Magnetization steps of spins 1/2 and 1 on a 4×4 grid

Sites 1, 4, 6, 7, 10, 11, 13, 16 have spin s = 1; sites 2, 3, 5, 8, 9, 12, 14, 15 have spin s = 1/2. H = Σ J Sᵢ·Sⱼ over 24 bonds:
J = 2 on 2–3, 5–9, 8–12, 14–15
J = 1 on 1–2, 1–5, 2–6, 3–4, 3–7, 4–8, 5–6, 6–7, 6–10, 7–8, 7–11, 9–10, 9–13, 10–11, 10–14, 11–12, 11–15, 12–16, 13–14, 15–16
Bound the lowest energy E(S) of each total spin. With M the total Sᶻ, which M are provably the ground state's in H − hM?

Bounds on E(S) are rounded outwards (lower ones down, upper ones up), and the largest ε is rounded up. Gaps, steps and percentages come from the printed numbers.

The polarized state has E(12) = 20×0.5 + 4×1 = 14. A magnon Σ uᵢS⁻ᵢ lowers this by ε if εuᵢ = Σⱼ J sⱼ(uᵢ − uⱼ). Here Σⱼ J sⱼ is 1 on {1,4,13,16} and 3 on {2,3,5…12,14,15}, which leads to ε(ε − 1)(ε − 2)³(ε − 3)³(ε − 4)(ε² − 5ε + 2)²(ε³ − 10ε² + 27ε − 14) = 0. The largest ε is the top root of ε³ − 10ε² + 27ε − 14, just under 5.6814. With each spin split into 2s spins 1/2, magnons are bosons whose hard cores and SᶻSᶻ repulsion (J > 0) only raise the energy, so E(12 − k) ≥ 14 − 5.6814k, and ε is the saturation field.

For S = 6, split H − 3M into solvable pieces and their symmetry images, whose minima add up to a lower bound. S(A) sums the spins on the sites A, and a ⊗ b → c gives the sizes of two spins and of their sum. M′ is a piece's own M:
  S₁·S₂ − 1.5M′ is least at 1 ⊗ 1/2 → 1/2: −1 − 1.5×(1/2) = −1.75; likewise S₁·S₅, S₃·S₄, S₄·S₈, S₉·S₁₃, S₁₂·S₁₆, S₁₃·S₁₄ and S₁₅·S₁₆
  0.5 S₂·S₃ − 0.5M′ is least at 1/2 ⊗ 1/2 → 0: 0.5×(−0.75) − 0.5×0 = −0.375; likewise S₅·S₉, S₈·S₁₂ and S₁₄·S₁₅
  0.5 S₂·S(3,6) is least at 1/2 ⊗ 3/2 → 1: 0.5×(−1.25) = −0.625 [8 images]
  0.5 S(2,7)·S(3,6) − M′ is least at 3/2 ⊗ 3/2 → 1: 0.5×(−2.75) − 1×1 = −2.375; likewise S(5,10)·S(6,9), S(7,12)·S(8,11) and S(10,15)·S(11,14)
  0.5 S(6,11)·S(7,10) − M′ is least at 2 ⊗ 2 → 1: 0.5×(−5) − 1×1 = −3.5
Bonds in several pieces get their full J: 4×0.5 = 2 on 2–3; 2×0.5 = 1 on 2–6, 6–7 (and bonds equivalent by symmetry). The pieces' fields total 2×1.5 = 3 on 1, 4, 13, 16; 1.5 + 1 + 0.5 = 3 on 2, 3, 5, 8, 9, 12, 14, 15; 3×1 = 3 on 6, 7, 10, 11. The sum is −8×1.75 − 4×0.375 − 8×0.625 − 4×2.375 − 3.5 = −33.5, so at M = S, E(S) ≥ −33.5 + 3S.

A moment bound minimizes ⟨H⟩ requiring only ⟨O†O⟩ ≥ 0 for spin polynomials O of a given degree, and that S² acts as S(S+1) in the moments used. From degree 2 it also uses two facts about a sector's lowest state: ⟨[H, Sᵢ·Sⱼ×Sₖ]⟩ = 0, and ⟨[O, [H, O]]⟩ ≥ 0 for O = Σ c Sᵢ·Sⱼ. At S = 6 the sizes are 21 (<0.1 s) and 878 (3 s) moments. Certified bounds on E(S), with the pieces retuned for each S:
S | multiplets | magnons ≥ | pieces ≥ | degree 1 ≥ | degree 2 ≥ | trial ≤
11 | 15 | 8.318 | 8.000 | −10.773 | 8.241 | 8.319
10 | 112 | 2.637 | 2.500 | −15.159 | 3.027 | 3.219
9 | 552 | −3.045 | −3.000 | −19.012 | −1.682 | −1.381
8 | 2008 | −8.726 | −7.600 | −22.345 | −5.874 | −5.512
7 | 5712 | −14.407 | −12.000 | −25.174 | −9.474 | −9.123
6 | 13,132 | −20.089 | −15.500 | −27.522 | −12.408 | −12.092
5 | 24,852 | −25.770 | −18.167 | −29.421 | −14.661 | −14.355
4 | 38,992 | −31.452 | −19.556 | −30.910 | −16.294 | −15.971
3 | 50,456 | −37.133 | −20.000 | −32.033 | −17.380 | −17.080
2 | 52,456 | −42.814 | −20.000 | −32.833 | −18.046 | −17.821
1 | 40,304 | −48.496 | −20.000 | −33.346 | −18.419 | −18.264
0 | 15,190 | −54.177 | −20.000 | −33.596 | −18.582 | −18.477

Relative to the spectrum's width, about 14 + 18.477 = 32.477, the worst gaps to the trial energies are 110% for magnons (at S = 0), 12% for pieces (at S = 5), 59% for degree 1 (at S = 11) and 1.1% for degree 2 (at S = 8).

M = S is lowest wherever its trial energy − hS is below the lower bound − hS′ of every other spin S′. That proves these steps below saturation:
  M = 0 between h = 0 and −18.419 + 18.477 = 0.058
  M = 5 between h = −14.355 + 16.294 = 1.939 and −12.408 + 14.355 = 1.947
  M = 6 between h = −12.092 + 14.661 = 2.569 and −9.474 + 12.092 = 2.618
  M = 10 between h = 3.219 + 1.682 = 4.901 and 8.318 − 3.219 = 5.099
  M = 11 between h = 8.319 − 3.027 = 5.292 and 14 − 8.319 = 5.681
The widest of these, at 11/12 of the full M, spans 6.8% of the saturation field. The table leaves M = 1, 2, 3, 4, 7, 8 and 9 undecided. The graph is bipartite, so Lieb–Mattis gives S = 0 at h = 0 without any numerics.